Ising model on the hcp lattice, with J₁, J₁′, J₂, J₃, J₄ and J₅

The infinite hcp lattice consists of the integer points (x, y, z) with x − y ≡ 0 mod 3 for even z and x − y ≡ 1 mod 3 for odd z, with metric R² = x² + xy + y² + 2z². Each site has a spin σ = ±1, and H = Σ J σᵢσⱼ, counting each pair once, with couplings labelled by symmetry class.

class | R² | example | pairs per site
1 | 3 | (0,0,0) to (1,1,0), Δz = 0 | 3
1′ | 3 | (0,0,0) to (1,0,1), Δz = ±1 | 3
2 | 6 | (0,0,0) to (0,2,1) | 3
3 | 8 | (0,0,0) to (0,0,2) | 1
4 | 9 | (0,0,0) to (2,1,1), Δz = ±1 | 6
5 | 11 | (0,0,0) to (1,1,2) | 6

Bound the ground-state energy per site, E₀, for (J₁, J₁′, J₂, J₃, J₄, J₅) = (20, 15, −8, 14, −2, −9), (4, −4, 2, 2, 1, −1), (10, 6, 3, 6, 1, 2) and (10, −8, −7, 2, 2, −3).

With spatial averages C = ⟨σᵢσⱼ⟩, the energy per site is E = 3J₁C₁ + 3J₁′C₁′ + 3J₂C₂ + J₃C₃ + 6J₄C₄ + 6J₅C₅. An inequality that holds in every state of a small cluster can be averaged over all the cluster's symmetry images. That makes it a linear constraint on these moments in any configuration, periodic or not. Below, a, b, c, … are the values on a cluster's sites, in order, and brackets give the classes of their pairs. Each step adds a constraint that the last optimum violates, and minimizes E again. The steps were picked from a wider search, with the final certificate known.

For (20, 15, −8, 14, −2, −9), E = 60C₁ + 45C₁′ − 24C₂ + 14C₃ − 12C₄ − 54C₅. Term by term, E ≥ −209 at the moments (C₁, C₁′, C₂, C₃, C₄, C₅) = (−1, −1, 1, −1, 1, 1).
On the triangle a (0,0,0), b (−1,2,0), c (1,1,2) [ab in class 1; ac, bc in 5], ⟨(a+b−c)²⟩ = 3 + 2C₁ − 4C₅ ≥ 1, as the sum is odd, so L₁ = 1 + C₁ − 2C₅ ≥ 0. It was −2 at the last optimum; now linear programming gives E ≥ −155 at (−1, −1, 1, −1, 1, 0).
On the triangle a (0,0,0), b (0,2,1), c (0,0,2) [ab, bc in 2; ac in 3], (a−b+c)² ≥ 1 gives L₂ = 1 − 2C₂ + C₃ ≥ 0. It was −2; now E ≥ −131 at (−1, −1, 0, −1, 1, 0).
On (0,0,0), (1,1,0), (−1,2,0) [all pairs in class 1], (a+b+c)² ≥ 1 gives L₃ = 1 + 3C₁ ≥ 0. It was −2; now E ≥ −109 at (−1/3, −1, 0, −1, 1, 1/3).
On the triangular bipyramid a (1,0,−1), b (2,−1,0), c (0,0,0), d (1,1,0), e (1,0,1) [bc, bd, cd in 1; ab, ac, ad, be, ce, de in 1′; ae in 3], ⟨(a+b+c+d+e)²⟩ = 5 + 6C₁ + 12C₁′ + 2C₃ ≥ 1, so L₄ = 2 + 3C₁ + 6C₁′ + C₃ ≥ 0. It was −6; now E ≥ −75 at (−1/3, −1/3, 1, 1, 1, 1/3).
On a (1,0,−1), b (2,−1,0), c (0,0,0), d (2,1,1), e (0,2,1) [bc, de in 1; ab, ac in 1′; bd, ce in 2; be, cd in 4; ad, ae in 5], ⟨(a+b+c−d−e)²⟩ = 5 + 4C₁ + 4C₁′ − 4C₂ − 4C₄ − 4C₅ ≥ 1, so L₅ = 1 + C₁ + C₁′ − C₂ − C₄ − C₅ ≥ 0. It was −2; now E ≥ −56 at (−1/3, 0, 0, −1, 1/3, 1/3).
On a (0,0,0), b (1,0,1), c (2,1,1), d (0,2,1), e (0,0,2) [bc, bd, cd in 1; ab, be in 1′; ad, de in 2; ae in 3; ac, ce in 4], ⟨(b+c+d−a−e)²⟩ = 5 + 6C₁ − 4C₁′ − 4C₂ + 2C₃ − 4C₄ ≥ 1, so L₆ = 2 + 3C₁ − 2C₁′ − 2C₂ + C₃ − 2C₄ ≥ 0. It was −2/3; now E ≥ −55 at (−1/3, −1/15, 1/5, −3/5, 1/15, 1/3).
The certificate is E + 55 = (45/2)L₁ + 6L₂ + (3/2)L₃ + (13/2)L₄ + 9L₅ + (3/2)L₆, in which no term is negative. From above, a search of periodic cells suggests σ = −1 only where 2x − z ≡ 0, 1 mod 5 (10-site cell). Per cell 20 of 30, 16 of 30, 12 of 30, 8 of 10, 28 of 60 and 20 of 60 pairs are antiparallel, which matches the optimum, so E₀ = −55.
Relative to the ordering energy (a uniformly random configuration’s energy minus this one’s), 55, the gap went 280%, 182%, 138%, 98%, 36%, 1.8%, 0, and dropping one constraint reopens it to 53% (L₁), 20% (L₂), 5.5% (L₃), 62% (L₄), 30% (L₅) or 1.8% (L₆). For general couplings the multipliers are (9J₂ + 6J₃ + 6J₄ − 3J₁′ − 30J₅)/10 on L₁, (6J₄ − 3J₂)/2 on L₂, (10J₁ − J₁′ − 12J₂ − 8J₃ + 32J₄ + 10J₅)/10 on L₃, (3J₁′ + 6J₂ + 4J₃ − 6J₄)/10 on L₄, (3J₁′ − 9J₂ − 6J₃ − 6J₄)/5 on L₅ and (9J₂ + 6J₃ − 3J₁′ − 24J₄)/10 on L₆. Varying J₁′ alone, the proof holds for 0 ≤ J₁′ ≤ 20. Below 0 the structure is beaten by σ = −1 only where 2x + 2y + z ≡ 0, 3 mod 4 (4-site cell), with moments (−1/3, 0, 0, −1, 0, 1/3).

For (4, −4, 2, 2, 1, −1), E = 12C₁ − 12C₁′ + 6C₂ + 2C₃ + 6C₄ − 6C₅. With L₁ to L₆, E ≥ −32 at (−1/3, 1, −1, −1, −1, 1/3).
On the sites of L₅, ⟨(b+c+d+e−a)²⟩ = 5 + 4C₁ − 4C₁′ + 4C₂ + 4C₄ − 4C₅ ≥ 1, so L₇ = 1 + C₁ − C₁′ + C₂ + C₄ − C₅ ≥ 0. It was −8/3; now E ≥ −76/5 at (−1/5, 1, −1, −1, 1/5, −1).
On the sites of L₄, ⟨(b+c+d−a−e)²⟩ = 5 + 6C₁ − 12C₁′ + 2C₃ ≥ 1, so L₈ = 2 + 3C₁ − 6C₁′ + C₃ ≥ 0. It was −28/5; now E ≥ −10 at (−1/3, 0, −1, −1, −2/3, −1).
On the sites of L₆, ⟨(a+b+c+d+e)²⟩ = 5 + 6C₁ + 4C₁′ + 4C₂ + 2C₃ + 4C₄ ≥ 1, so L₉ = 2 + 3C₁ + 2C₁′ + 2C₂ + C₃ + 2C₄ ≥ 0. It was −10/3; now E ≥ −48/5 at (−1/3, 1/15, −1, −3/5, 11/15, 1/3).
The certificate is E + 48/5 = (3/5)L₁ + (1/5)L₃ + (24/5)L₇ + (7/5)L₈ + (3/5)L₉. Take σ = −1 only where 2x − z ≡ 0, 1, 3, 4, 7 mod 10 (10-site cell). Per cell 20 of 30, 14 of 30, 18 of 30, 8 of 10, 32 of 60 and 20 of 60 pairs are antiparallel, and the moments are (−1/3, 1/15, −1/5, −3/5, −1/15, 1/3), so E₀ = −48/5.
Relative to the ordering energy, 48/5, the gap went 233%, 58%, 4.2%, 0, and dropping one constraint reopens it to 4.2% (L₁), 4.2% (L₃), 98% (L₇), 58% (L₈) or 4.2% (L₉). The simpler choice of σ = −1 only where x + y + z ≡ 0 mod 2 (4-site cell) has moments (−1/3, 1/3, −1, 1, 1/3, −1/3), so the certificate's nonzero terms are L₁ = 4/3 and L₉ = 4/3, and it lies (3/5)·(4/3) + (3/5)·(4/3) = 8/5 above the lower bound.

For (10, 6, 3, 6, 1, 2), E = 30C₁ + 18C₁′ + 9C₂ + 6C₃ + 6C₄ + 12C₅. With L₁ to L₉, E ≥ −31 at (−1/3, 0, −1, −1, 1, −1).
On a (2,−1,0), b (0,0,0), c (1,1,0), d (1,0,1), e (2,−1,2), f (0,0,2), g (1,1,2) [ab, ac, bc, ef, eg, fg in 1; ad, bd, cd, de, df, dg in 1′; ae, bf, cg in 3; af, ag, be, bg, ce, cf in 5], ⟨(a+b+c−d+e+f+g)²⟩ = 7 + 12C₁ − 12C₁′ + 6C₃ + 12C₅ ≥ 1, so L₁₀ = 1 + 2C₁ − 2C₁′ + C₃ + 2C₅ ≥ 0. It was −8/3; now E ≥ −29 at (−1/3, −1/3, −1, 1, 1/3, −1).
On a (2,−1,0), b (0,0,0), c (1,1,0), d (1,0,1), e (−1,1,1), f (0,2,1), g (2,−1,2), k (0,0,2), l (1,1,2) [ab, ac, bc, de, df, ef, gk, gl, kl in 1; ad, bd, be, cd, cf, dg, dk, dl, ek, fl in 1′; bf, ce, el, fk in 2; ag, bk, cl in 3; ae, af, eg, fg in 4; ak, al, bg, bl, cg, ck in 5], ⟨(a+b+c+d+e+f+g+k+l)²⟩ = 9 + 18C₁ + 20C₁′ + 8C₂ + 6C₃ + 8C₄ + 12C₅ ≥ 1, so L₁₁ = 4 + 9C₁ + 10C₁′ + 4C₂ + 3C₃ + 4C₄ + 6C₅ ≥ 0. It was −8; now E ≥ −15 at (−1/3, 0, −1, −1, 1, 1/3).
On a (0,0,0), b (1,1,0), c (−1,2,0), d (1,0,1), e (−1,1,1), f (0,2,1), g (0,0,2), k (1,1,2), l (−1,2,2) [ab, ac, bc, de, df, ef, gk, gl, kl in 1; ad, ae, bd, bf, ce, cf, dg, dk, eg, el, fk, fl in 1′; af, be, cd, dl, ek, fg in 2; ag, bk, cl in 3; ak, al, bg, bl, cg, ck in 5], ⟨(a+b+c+d+e+f+g+k+l)²⟩ = 9 + 18C₁ + 24C₁′ + 12C₂ + 6C₃ + 12C₅ ≥ 1, so L₁₂ = 4 + 9C₁ + 12C₁′ + 6C₂ + 3C₃ + 6C₅ ≥ 0. It was −6; now E ≥ −38/3 at (−1/3, 2/9, −2/3, 1, −2/9, −4/9).
On a (2,−1,0), b (0,0,0), c (1,1,0), d (2,1,1), e (0,2,1), f (2,−1,2), g (0,0,2), k (1,1,2), add these lines, whose means follow the arrows:
  2(ab + de + fg) + ac + bc + fk + gk → 10C₁
  cd + ce + dk + ek → 4C₁′
  2(ad + be + df + eg) → 8C₂
  2(af + bg) → 4C₃
  2(ae + bd + dg + ef) → 8C₄
  2(ag + bf) + ak + bk + cf + cg → 8C₅
Over 2⁸ states the least sum is −6, so L₁₃ = 3 + 5C₁ + 2C₁′ + 4C₂ + 2C₃ + 4C₄ + 4C₅ ≥ 0. It was −14/9; now E ≥ −61/5 at (−1/3, 1/15, −1/5, −3/5, −1/15, 1/5).
The certificate is E + 61/5 = (21/5)L₃ + (3/10)L₁₀ + (6/5)L₁₁ + (1/2)L₁₂ + (3/10)L₁₃. Take σ = −1 only where x + y − 3z ≡ 0, 1, 3, 4, 7 mod 10 (20-site cell). Per cell 40 of 60, 28 of 60, 36 of 60, 8 of 20, 64 of 120 and 72 of 120 pairs are antiparallel, and the moments are (−1/3, 1/15, −1/5, 1/5, −1/15, −1/5), so E₀ = −61/5.
Relative to the ordering energy, 61/5, the gap went 154%, 138%, 23%, 3.8%, 0, and dropping one constraint reopens it to 56% (L₃), 4.2% (L₁₀), 39% (L₁₁), 23% (L₁₂) or 3.8% (L₁₃). The simpler choice of σ = −1 only where 2x + 2y + z ≡ 0, 3 mod 4 (4-site cell) has moments (−1/3, 0, 0, −1, 0, 1/3), so the certificate's nonzero term is L₁₃ = 2/3, and it lies (3/10)·(2/3) = 1/5 above the lower bound.

For (10, −8, −7, 2, 2, −3), E = 30C₁ − 24C₁′ − 21C₂ + 2C₃ + 12C₄ − 18C₅. With L₁ to L₁₃, E ≥ −55 at (−1/3, 1/3, 1, 1, −1, 1/3).
On (0,0,0), (1,1,0), (0,2,1) [ab in 1; bc in 1′; ac in 2], (a+b−c)² ≥ 1 gives L₁₄ = 1 + C₁ − C₁′ − C₂ ≥ 0. It was −2/3; now E ≥ −43 at (1, 1, 1, 1, −1, 1).
On (0,2,−1), (0,0,0), (2,1,1) [ab in 2; bc in 4; ac in 5], (b+c−a)² ≥ 1 gives L₁₅ = 1 − C₂ + C₄ − C₅ ≥ 0. It was −2; now E ≥ −33 at (−1/3, 1/3, 1/3, 1, −1/3, 1/3).
On a (2,1,−1), b (0,0,0), c (−1,2,0), d (1,0,1), e (0,2,1) [bc, de in 1; bd, ce in 1′; be, cd in 2; ab, ac in 4; ad, ae in 5], ⟨(a+b+c−d−e)²⟩ = 5 + 4C₁ − 4C₁′ − 4C₂ + 4C₄ − 4C₅ ≥ 1, so L₁₆ = 1 + C₁ − C₁′ − C₂ + C₄ − C₅ ≥ 0. It was −2/3; now E ≥ −25 at (−1/3, 1/3, 1/3, 1, 1/3, 1/3).
On a (0,0,0), b (1,1,0), c (−1,2,0), d (1,0,1), e (0,2,1) [ab, ac, bc, de in 1; ad, bd, be, ce in 1′; ae, cd in 2], ⟨(a+b+c−d−e)²⟩ = 5 + 8C₁ − 8C₁′ − 4C₂ ≥ 1, so L₁₇ = 1 + 2C₁ − 2C₁′ − C₂ ≥ 0. It was −2/3; now E ≥ −119/5 at (−1/3, 1/15, 1/5, −3/5, −1/15, 1/3).
On a (1,0,−1), b (1,−2,0), c (2,−1,0), d (0,0,0), e (3,0,0), f (1,1,0), g (−1,2,0), k (1,0,1), add:
  bc + bd + cd + ce + cf + df + dg + ef + fg → 9C₁
  −(ac + ad + af + ck + dk + fk) → −6C₁′
  −(ab + ae + ag + bk + ek + gk) → −6C₂
  2ak → 2C₃
Over 2⁸ states the least sum is −5, so L₁₈ = 5 + 9C₁ − 6C₁′ − 6C₂ + 2C₃ ≥ 0. It was −4/5; now E ≥ −23 at (−1/3, 1/9, 1/9, −1/3, −1/9, 1/3).
The certificate is E + 23 = 3L₁ + 12L₁₆ + 3L₁₇ + L₁₈. Take σ = −1 only at (0,0,0), (−1,2,0), (2,2,0), (1,0,1), (4,0,1), (0,2,1), (0,0,2), (1,1,2), (4,1,2), (−1,1,3), (2,1,3), (0,2,3), with periods (0,3,0), (6,−3,0), (0,0,4) (24-site cell). Per cell 48 of 72, 32 of 72, 32 of 72, 16 of 24, 80 of 144 and 48 of 144 pairs are antiparallel, which matches the optimum, so E₀ = −23.
Relative to the ordering energy, 23, the gap went 139%, 87%, 43%, 8.7%, 3.5%, 0, and dropping one constraint reopens it to 5.8% (L₁), 21% (L₁₆), 8.7% (L₁₇) or 3.5% (L₁₈). For general couplings the multipliers are −3J₄ − 3J₅ on L₁, (2J₁ + J₁′ + 2J₂ + 4J₄ + 2J₅)/2 on L₃, (2J₂ + J₃ + 2J₄ − J₁′)/3 on L₈, 6J₄ on L₁₆, −J₁′ − J₂ − 2J₃ − 4J₄ on L₁₇ and (J₁′ − 2J₂ + 2J₃ − 2J₄)/6 on L₁₈. Varying J₂ alone, the proof holds for −7 ≤ J₂ ≤ −4.

The searches whose results were kept took 1 s.